An electron in a layer with an electric field and a magnetic field: Temple and Lehmann bounds

In effective atomic units, H = −½ d²/dz² + 0.25z + 0.125z² acts in the 1D continuum region 0 < z < 3, with ψ = 0 on both walls. The electric force is 0.25, towards the left wall. A magnetic field B = 0.5 lies in the plane of the walls, and the momentum along them centres its parabola at z = 0. Enclose E, the lowest level.

Bounds, including intermediate ones, are rounded outwards (lower ones down, upper ones up). Gaps and percentages come from the printed numbers.

If E < ρ ≤ E₂, the second level, then (H − E)(H − ρ) ≥ 0. That gives Temple's E ≥ ⟨H⟩ − variance/(ρ − ⟨H⟩) whenever ⟨H⟩ < ρ. Since 0.25z + 0.125z² ≥ 0, and the second level without it is at least 2.193, E₂ ≥ 2.193. Rounding down, take ρ = 2.1.

Put z = 3x and write ψ = f(x). On 0 < x < 1,
  Hf = [−4f″ + (54x + 81x²)f]/72.
The measure is dx, and f needs f(0) = 0 and f(1) = 0. The first three basis functions are
  f₁ = x − x²,  Hf₁ = 1/9 + (3/4)x² + (3/8)x³ − (9/8)x⁴
  f₂ = x² − x³,  Hf₂ = −1/9 + (1/3)x + (3/4)x³ + (3/8)x⁴ − (9/8)x⁵
  f₃ = x³ − x⁴,  Hf₃ = −(1/3)x + (2/3)x² + (3/4)x⁴ + (3/8)x⁵ − (9/8)x⁶
i, j | ⟨fᵢ, fⱼ⟩ | ⟨fᵢ, Hfⱼ⟩ | ⟨Hfᵢ, Hfⱼ⟩
1, 1 | 1/30 | 631/15120 | 8587/145152
1, 2 | 1/60 | 1397/60480 | 11575/290304
2, 2 | 1/105 | 247/15120 | 158387/3991680
1, 3 | 1/105 | 73/5040 | 123451/3991680
2, 3 | 1/168 | 47/4032 | 7793/228096
3, 3 | 1/252 | 337/36960 | 52483/1572480

Alone, f₁ has ⟨H⟩ = 631/504 ≈ 1.2520 and variance 0.2073. Subtracting 0.2073/0.848 ≈ 0.2445 gives E ≥ 1.007.
The 2×2 secular equation 48384ε² − 209760ε + 180701 = 0 has roots 1.1859 and 3.1496 (rounded up), so E ≤ 1.1859. Lehmann's vector, which maximizes the Temple bound, is near
  f = 2f₁ − f₂ = 2x − 3x² + x³,
  Hf = 1/3 − (1/3)x + (3/2)x² − (21/8)x⁴ + (9/8)x⁵,
with ⟨H⟩ = 229/192 ≈ 1.1927 and variance 0.1108. Subtracting 0.1108/0.9073 ≈ 0.1221 gives E ≥ 1.070.
The 3×3 secular equation 304128ε³ − 3275904ε² + 9553576ε − 7214225 = 0 has roots 1.1809, 3.0903 and 6.5004 (rounded up), so E ≤ 1.1809. Lehmann's vector is near
  f = 2f₁ + f₂ − 2f₃ = 2x − x² − 3x³ + 2x⁴,
  Hf = 1/9 + x + (1/6)x² + (3/2)x³ − (27/8)x⁴ − (15/8)x⁵ + (9/4)x⁶,
with ⟨H⟩ = 24887/20856 ≈ 1.19328 and variance 0.05322. Subtracting 0.05322/0.9067 ≈ 0.05870 gives E ≥ 1.1345.

More polynomials close the gap, which is given relative to Δ = E₂ − E ≈ 1.77:
functions | Ritz upper | Temple with Ritz's vector | Lehmann lower | gap/Δ | seconds
1 | 1.26 | 1.00 | 1.00 | 0.15 | 0.002
2 | 1.19 | 1.04 | 1.07 | 0.068 | 0.002
3 | 1.181 | 1.091 | 1.138 | 0.024 | 0.004
4 | 1.17606 | 1.17469 | 1.17540 | 3.7e-4 | 0.004
6 | 1.176030 | 1.175941 | 1.175991 | 2.2e-5 | 0.008
8 | 1.17602892 | 1.17602842 | 1.17602873 | 1.1e-7 | 0.01
11 | 1.1760289156403 | 1.1760289156324 | 1.1760289156379 | 1.4e-12 | 0.02

The lower bound that each floor gives, with three functions (the last is min Hψ/ψ for a polynomial with one node):
floor | ρ | Lehmann
potential's minimum | 2.193 | 1.1443
local energy | 2.94 | 1.1736
At ρ = 2.1, raising the lower bound from 1.138 to 1.1760289156379 closes 88% of the 3-function gap.

Local-energy bounds on the same level with ∂ψ/∂z = −σψ at z = 3:
σ | lower | upper
0 | 1.0658 | 1.0659
0.3 | 1.0865 | 1.0866
3 | 1.1436 | 1.1437
∞ (ψ = 0) | 1.1760 | 1.1761